Proving the ground-state spin of a dimer of face-sharing t₂g ions with 10 electrons as the crystal field varies

The cluster has six orbitals and 10 electrons, with model parameters in eV:
- ion A: orbitals a, e and e′ at ε = 0, with e and e′ raised by 0.5; U = 1.5, J = 0.3
- ion B: orbitals a, e and e′ at ε = −0.5, with e and e′ raised by 0.5; U = 1.5, J = 0.3
Each atom has Σ εᵢnᵢ + U Σ nᵢ↑nᵢ↓, plus Kanamori's (U − 5J/2)nᵢnⱼ − 2J Sᵢ·Sⱼ + J(c†ᵢ↑c†ᵢ↓cⱼ↓cⱼ↑ + h.c.) for each pair of its orbitals. The hopping −t Σσ (c†ᵢσ cⱼσ + h.c.) has t = 0.8 for A(a)–B(a); t = −0.2 for A(e)–B(e) and A(e′)–B(e′).

Let H(λ) be this Hamiltonian with λ eV added to the levels of A(e) and B(e). E(S) is the finite model's lowest energy with 10 electrons and total spin S. Which spin is lowest at each point of 0 ≤ λ ≤ 1?

Lower bounds are rounded down (after a tiny safety margin that can shift even round values), intervals where the spin is proved are rounded inwards, and those that contain a crossing outwards. Percentages come from the printed intervals.

Values on a grid prove nothing in between, but each E is a minimum of functions linear in λ, and so is concave. It therefore lies above the chord through any two lower bounds, between their points, and below the straight line ⟨H(λ)⟩ of any one trial state, whose slope is that state's occupation of the raised orbitals. The lower bounds below come from verified Cholesky factorizations (the numbers of multiplets are 21 for S = 0 and 15 for S = 1; 0.05 s in all), and the lines from the lowest state at each point, rounded upwards.

λ | E(0) ≥ | line above E(0) | E(1) ≥ | line above E(1)
0 | 18.3595 | 18.3596 + 3.4235λ | 18.1608 | 18.1609 + 3.9948λ
0.2 | 18.7806 | 18.376 + 2.0234λ | 18.7608 | 18.1609 + 3.0001λ
0.23 | 18.8412 | 18.3769 + 2.0192λ | 18.8508 | 18.1609 + 3.0001λ
0.5 | 19.3841 | 18.381 + 2.0065λ | 19.4999 | 18.5001 + 2.0001λ
1 | 20.3861 | 18.3837 + 2.0025λ | 20.4999 | 18.5001 + 2.0001λ

The lines above E(0) from λ = 0.5 and 1 meet at λ ≈ 0.675, at a height of 19.7354. The rival chord, under E(1), is at 19.8499 there and clears both ends too, so S = 0 on that whole interval. Between λ = 0.2 and 0.23, the chord under E(0) minus the line 18.1609 + 3.0001λ above E(1) goes from 0.01968 to −0.009723, which gives S = 1 from 0.2 up to 0.22007. Between λ = 0.23 and 0.2, the chord under E(1) minus the line 18.3769 + 2.0192λ above E(0) goes from 0.009484 to −0.01994, which gives S = 0 from 0.23 down to 0.22034. The points were chosen one at a time, each near the middle of a long stretch that was still open. Using every interval's chords and the lines from its two ends, they decide this much:

point added | proved | share of the range left open
0 and 1 | S = 1 on (0, 0.1); S = 0 on (0.67, 1) | 57%
0.5 | S = 1 on (0, 0.1); S = 0 on (0.33, 1) | 23%
0.2 | S = 1 on (0, 0.219); S = 0 on (0.246, 1) | 2.7%
0.23 | S = 1 on (0, 0.22007); S = 0 on (0.22034, 1) | 0.027%

The triplet and the singlet cross somewhere in 0.22007 ≤ λ ≤ 0.22034. At λ = 0.23 their lines' slopes are 3.0001 and 2.0192, so raising λ favours the singlet.